Electron capture from He⁺ (n = 2) into Sc²⁰⁺ (n = 13)

An electron in ℝ³ has H = −½Δ − 21/r_A − 2/r_B in atomic units, with A and B fixed R apart. In ξ = (r_A+r_B)/R and η = (r_B−r_A)/R, the level 13oσ of ScHe²²⁺ has axial angular momentum m = 0, one node in ξ and 11 nodes in η, and 14qσ has one more in η (the names are those of the united atom). How close do their energies E come for 18 ≤ R ≤ 25?

Bounds are rounded outwards (lower ones down, upper ones up). Percentages and the tables' bounds on the gap come from the printed numbers.

A's n = 13 parabolic state with n₁ = 1, n₂ = 11 has E ≈ −1.305 − 2/R − 130/(7R²) − 8112/(49R³), and B's n = 2 state with n₂ = 0 has E ≈ −1/2 − 21/R + 63/(2R²) − 63/(2R³). To order 1/R these uncertified curves meet at 19/(136/169) = 23.6, and with all their terms at 20.1. Their combinations have 11 + 0 = 11 or 12 nodes in η.

With E = −2p²/R², 2r_Ar_B(H−E) is the sum of X = −∂(ξ²−1)∂ + p²(ξ²−1) − 23Rξ on ξ > 1 and Y = −∂(1−η²)∂ + p²(1−η²) − 19Rη on |η| < 1. Both levels use X's second eigenvalue α, with Y's twelfth or 13th β. Those never coincide, so 13oσ and 14qσ can't cross. As α + β grows with p and vanishes at a level, the level is above a trial energy exactly when α + β > 0 there. On Laguerre and Legendre series, X and Y are diagonal plus a sum of squares. Dropping the squares beyond a cut gives exact floors under α and β, and zeroing the coefficients beyond it gives ceilings.
At R = 19.93 and p = 17.2, 13oσ has α ≤ −397.0 and β ≤ 396.5, so α + β ≤ −0.5, and 14qσ has α ≥ −397.1 and β ≥ 397.5, so α + β ≥ 0.4. In Y, 295.8(1−η²) − 378.7η crests at η = −0.64 with the value 417.0, 20.6 above 13oσ's β ≈ 396.4, so the electron has to tunnel from B to A.

At 19.93, cuts at N Laguerre and L Legendre terms give:
N | L | 13oσ | 14qσ | apart by at least | time
3 | 20 | [−4.08, −1.37] | [−3.51, −1.25] | overlap | 20 ms
4 | 23 | [−2.75, −1.48] | [−2.23, −1.36] | overlap | 20 ms
4 | 26 | [−1.89, −1.48] | [−1.72, −1.43] | overlap | 20 ms
4 | 29 | [−1.538, −1.489] | [−1.532, −1.479] | overlap | 20 ms
5 | 32 | [−1.4949, −1.4936] | [−1.4867, −1.4853] | 0.0069 | 20 ms
6 | 35 | [−1.49382, −1.49379] | [−1.48551, −1.48548] | 0.00828 | 20 ms

From 18 to 25 the two trade places. The last column has each one's probability (uncertified) of being on B's side of the crest in Y's potential.
R | 13oσ | 14qσ | gap ≤ | on B
18 | [−1.592, −1.591] | [−1.530, −1.529] | 0.063 | 0.94, 0.07
19.5 | [−1.512, −1.511] | [−1.497, −1.496] | 0.016 | 0.85, 0.15
19.8 | [−1.4985, −1.4984] | [−1.4894, −1.4893] | 0.0092 | 0.62, 0.38
19.93 | [−1.493794, −1.493793] | [−1.485485, −1.485484] | 0.00831 | 0.40, 0.59
20.1 | [−1.4891, −1.4890] | [−1.4793, −1.4792] | 0.0099 | 0.16, 0.83
20.5 | [−1.482, −1.481] | [−1.463, −1.462] | 0.020 | 0.02, 0.97
25 | [−1.44, −1.43] | [−1.30, −1.29] | 0.15 | <0.01, >0.99

A table says nothing between its rows, but the product RE falls as R grows, by the virial theorem. So on a stretch [x, y] the gap is at least (y × 14qσ's floor at y − x × 13oσ's ceiling at x)/y. For instance,
on [22.9, 25], (22.9×1.44 − 25×1.3)/25 ≥ 0.0190;
on [21.8, 22.9], (21.8×1.462 − 22.9×1.366)/22.9 ≥ 0.0257;
on [21.07, 21.8], (21.07×1.472 − 21.8×1.408)/21.8 ≥ 0.0147;
on [19.973, 20.039], (19.973×1.4924 − 20.039×1.4817)/20.039 ≥ 0.00578;
on [19.912, 19.973], (19.912×1.4943 − 19.973×1.4841)/19.973 ≥ 0.00563;
on [19.849, 19.912], (19.849×1.4966 − 19.912×1.4861)/19.912 ≥ 0.00576;
on [18.83, 19.28], (18.83×1.545 − 19.28×1.501)/19.28 ≥ 0.00793;
on [18, 18.83], (18×1.591 − 18.83×1.511)/18.83 ≥ 0.00987.
17 stretches prove a gap of at least 0.00500, 31 stretches (0.9 s) prove 0.00750, and 76 stretches (2.4 s) prove 0.00820. So the least gap is in [0.00820, 0.00831], which fixes it to 1.3%; its top end is 1.7% of He⁺'s n = 2 binding energy.

The slopes of the two series differ by 19/R² − 100/R³ − 402/R⁴ = 0.0327 at R = 19.9. With that, Landau–Zener theory (no bound) gives even odds of capture in one passage at the radial speed π(0.00831)²/(2 ln 2 × 0.0327) = 0.0048.